The scattering parameter of the finite-range potential r⁴(1 − r) in two dimensions, |m| = 1, bounded by its Born series

In the continuum in two dimensions, H = −∇² + g v(r) (ħ = 1, mass ½), with v(r) = r⁴(1 − r) for r < 1 and v = 0 beyond. At zero energy and |m| = 1 the radial function R approaches r − a/r. How tightly do N Born terms confine a at g = −82 and g = 2500, and what changes with |m| = 2?

Bounds are rounded outwards (lower ones down, upper ones up), as is the limit on the eigenvalues x, but coefficients in formulas go to the nearest. Percentages, except shares of μ, come from the printed numbers.

Expand R/r = Σ(−g)ⁿfₙ from the free solution f₀ = 1. Later orders are bounded and solve −fₙ₊₁″ − 3fₙ₊₁′/r = v fₙ with fₙ₊₁′(1) = −2fₙ₊₁(1). Then a = m₀g − m₁g² + m₂g³ − …, with mₙ = fₙ₊₁(1).

v f₀ = r⁴ − r⁵
f₁ = 1/84 − r⁶/48 + r⁷/63
m₀ = 1/144 ≈ 0.006944444
v f₁ = r⁴/84 − r⁵/84 − r¹⁰/48 + 37r¹¹/1008 − r¹²/63
f₂ = 29/244608 − r⁶/4032 + r⁷/5292 + r¹²/8064 − 37r¹³/196560 + r¹⁴/14112
m₁ = 1/15120 ≈ 0.00006613757
m₂ = 439/685504512, m₃ ≈ 6.210474×10⁻⁹, m₄ ≈ 6.023708×10⁻¹¹, m₅ ≈ 5.842657×10⁻¹³, m₆ ≈ 5.667058×10⁻¹⁵

These are moments of a positive measure μ on the eigenvalues x of the Birman–Schwinger kernel K = √v (−∇²)⁻¹ √v, and a = ∫ g dμ/(1 + gx). Here Tr K = 1/84 ≈ 0.011905, which exceeds each x, so 0 < x < 1/84. For g > −84, Jensen's inequality for dμ shows that (g/144)/(1 + g/105) is below a for repulsion and above it for attraction. For x dμ it gives a ≤ g/144 − (g²/15120)/(1 + 2195g/226688). For (1 − 84x)dμ, whose mean is (m₁ − 84m₂)/(m₀ − 84m₁) = 1511/170016, it gives a ≥ (253g/46170)/(1 + 1511g/170016) + (541g/369360)/(1 + g/84). With m₀m₂ − m₁² = 541/7403448729600, m₀m₃ − m₁m₂ ≈ 7.7351×10⁻¹³ and m₁m₃ − m₂² ≈ 6.2804×10⁻¹⁶, the two-point Gauss rule sharpens the first formula to (g/144 + 7.37177×10⁻⁶ g²)/(1 + 0.0105853g + 8.59459×10⁻⁶ g²). Decimals are shown rounded, while these formulas, the Born sums and the bounds use unrounded ones. The tables use such rules for N moments, fixing nodes at the ends of the range as needed (Radau, Lobatto), and gaps are relative to a as found by direct integration.

At g = −82 the sector has no bound state, since 82 < 84:
N | Born sum | lower | upper | gap
1 | −0.5694 | −24.0 | −0.56 | 856%
2 | −1.014 | −19.3 | −2.59 | 610%
3 | −1.367 | −6.71 | −2.728 | 145%
4 | −1.648 | −3.15 | −2.73919 | 15%
5 | −1.871 | −2.7439 | −2.7393076 | 0.17%
6 | −2.049 | −2.73943 | −2.739310461 | 0.0044%
Direct integration (uncertified) gives −2.739310479, so the four-term sum misses by 40% and the Gauss rule by 0.0044%.

At g = 2500 the series diverges, its radius being below m₀/m₁ ≈ 105.0:
N | Born sum | lower | upper | gap
1 | 17.36 | 0.564 | 17.4 | 2130%
2 | −396.0 | 0.699 | 3.93 | 409%
3 | 9610 | 0.709 | 0.963 | 32%
4 | −233000 | 0.7814 | 0.944 | 21%
5 | 5650000 | 0.7819 | 0.7963 | 1.8%
6 | −1.370×10⁸ | 0.79023 | 0.7959 | 0.72%
7 | 3.322×10⁹ | 0.79025 | 0.79083 | 0.073%
Direct integration (uncertified) gives 0.79069, so the upper bound has 94% of the slack at N = 4. The hard sphere's a ≤ 1 beats the upper bound up to N = 2.

With |m| = 2, R approaches r² − a/r², R/r² = Σ(−g)ⁿfₙ, f₀ = 1 and −fₙ₊₁″ − 5fₙ₊₁′/r = v fₙ with fₙ₊₁′(1) = −4fₙ₊₁(1):
v f₀ = r⁴ − r⁵
f₁ = 1/168 − r⁶/60 + r⁷/77
m₀ = 1/440 ≈ 0.002272727
v f₁ = r⁴/168 − r⁵/168 − r¹⁰/60 + 137r¹¹/4620 − r¹²/77
f₂ = 67/2522520 − r⁶/10080 + r⁷/12936 + r¹²/11520 − 137r¹³/1021020 + r¹⁴/19404
m₁ = 19/2154240 ≈ 8.819816×10⁻⁶
m₂ = 47/1308054528, m₃ ≈ 1.475034×10⁻¹⁰
Now Tr K = 1/168 ≈ 0.0059524 and Tr K² = 17/960960 ≈ 0.000017691, so 0 < x < 1/237. For g > −237, 0.000301580g/(1 + 221g/132572) + 0.00197115g/(1 + g/237) ≤ a ≤ g/440 − (19g²/2154240)/(1 + 235g/57684). At g = −82 that is −0.27579 ≤ a ≤ −0.27541, around the integrated −0.2755399, a gap of 0.14% instead of 145%. The Gauss rule (g/440 + 1.93621×10⁻⁶ g²)/(1 + 0.00473265g + 2.55636×10⁻⁶ g²) gives a ≤ −0.2755386. Numerically, the largest x is 1/243.2 instead of 1/103.1, and its share of μ 93% instead of 98%.